Casimir inequalities for a spin-(½, ½, 3/2, 3/2) Heisenberg strip with four sites and one octagon per cell

Each cell n ∈ ℤ has spins aₙ, bₙ, cₙ and dₙ of lengths ½, ½, 3/2 and 3/2 (ħ = 1), and

H = Σₙ [aₙ·bₙ + aₙ·dₙ + cₙ·bₙ₊₁ + bₙ·aₙ₊₁ + dₙ·cₙ₊₁].

Bound the ground-state energy per cell, e, in exact rationals by adding angular momenta.

Bounds are rounded outwards (lower ones down, upper ones up). The gap and percentages come from the printed bounds.

Averaged over n, let x = ⟨aₙ·bₙ⟩, y = ⟨aₙ·dₙ + cₙ·bₙ₊₁⟩/2, z = ⟨bₙ·aₙ₊₁⟩ and u = ⟨dₙ·cₙ₊₁⟩, so that e = x + 2y + z + u. A block here is two groups of spins, with one coupling inside each and one between them. The pairs in a group of total length A add up to [A(A + 1) − Σs(s + 1)]/2, and groups of lengths A ≥ B have a scalar product in [−B(A + 1), AB]. A block's lowest level, averaged over its images under the lattice's symmetries, is a linear inequality on the means, and a linear program combines these.

Single bonds give x ≥ −3/4, y ≥ −5/4, z ≥ −3/4 and u ≥ −15/4, so e ≥ −3/4 − 5/2 − 3/4 − 15/4 = −31/4 = −7.75.

Blocks of three spins:
- a₁·(b₁ + d₁) ≥ −½×(2 + 1), so x + y ≥ −3/2 (the last optimum had −2).
- b₁·(a₁ + a₂) ≥ −½×(1 + 1), so x + z ≥ −1 (was −3/2).
- a₂·(b₁ + d₂) ≥ −½×(2 + 1), so y + z ≥ −3/2 (was −2).
- d₁·(a₁ + c₂) ≥ −3/2×(2 + 1), so y + u ≥ −9/2 (was −5).
Then e = (1/2)(x + y) + (1/2)(x + z) + (1/2)(y + z) + (y + u) ≥ −3/4 − 1/2 − 3/4 − 9/2 = −13/2 = −6.5. An optimal point is x = −1/2, y = −1, z = −1/2, u = −7/2.

Blocks of four spins:
- a₂·(b₁ + b₂ + d₂) ≥ −½×(5/2 + 1), so x + y + z ≥ −7/4 (was −2).
Then e = (x + y + z) + (y + u) ≥ −7/4 − 9/2 = −25/4 = −6.25. An optimal point is x = −1/4, y = −3/4, z = −3/4, u = −15/4. Such blocks of five or six gain nothing in x, y, z and u alone.

All two-group blocks of up to six among seven consecutive spins (ordered a₁, b₁, c₁, d₁, a₂, …), with 15 unknowns, stay at −25/4.

From above, take products of blocks in which two groups at full length are coupled to their least total spin. The projection theorem gives the moments, and a bond between blocks has their product. Periods of 1 and 2 cells were searched.
- Single spins, repeated every cell: point a₁, c₁ up and b₁, d₁ down. Then x = −1/4, y = −3/4, z = −1/4 and u = −9/4, so e ≤ −17/4 = −4.25.
- Pairs, repeated every cell: couple a₁ with b₁ to a singlet, so that ⟨a₁·b₁⟩ = −3/4; couple d₁ with c₂ to a singlet, so that ⟨d₁·c₂⟩ = −15/4. Then x = −3/4, y = 0, z = 0 and u = −15/4, so e ≤ −9/2 = −4.5.
- Up to five spins, repeated every cell: couple a₁ + c₂ (spin 2) with d₁ + b₃ (spin 2) to a singlet, so that, for example, ⟨a₁·b₃⟩ = −3/8, ⟨d₁·c₂⟩ = −27/8 and ⟨a₁·d₁⟩ = −9/8. Then x = 0, y = −9/8, z = 0 and u = −27/8, so e ≤ −45/8 = −5.625.

Numerically, weighted clusters of 9 spins certify e ≥ −6.231 (0.2 s for the best cluster tried), and a matrix-product state of bond dimension 32 certifies e ≤ −5.828 (2 s). The gap between the rational bounds −25/4 and −45/8 is 0.625, about 11% of |e| ≈ 5.828.

The matrix-product state has x = −0.205, y = −1.088, z = −0.176 and u = −3.272 (uncertified). Its excess over −25/4, which includes its own error, is the sum of each inequality's slack times its multiplier:

inequality | slack | multiplier | product
x + y + z ≥ −7/4 | 0.281 | 1 | 0.281
y + u ≥ −9/2 | 0.140 | 1 | 0.140

These products, from the rounded means, add up to 0.421.

With coupling J on the u bonds, e = x + 2y + z + Ju. The inequalities above give:

J | optimal x, y, z, u | e ≥
0 to 1 | −1/4, −5/4, −1/4, −13/4 | −3 − (13/4)J
1 to 4 | −1/4, −3/4, −3/4, −15/4 | −5/2 − (15/4)J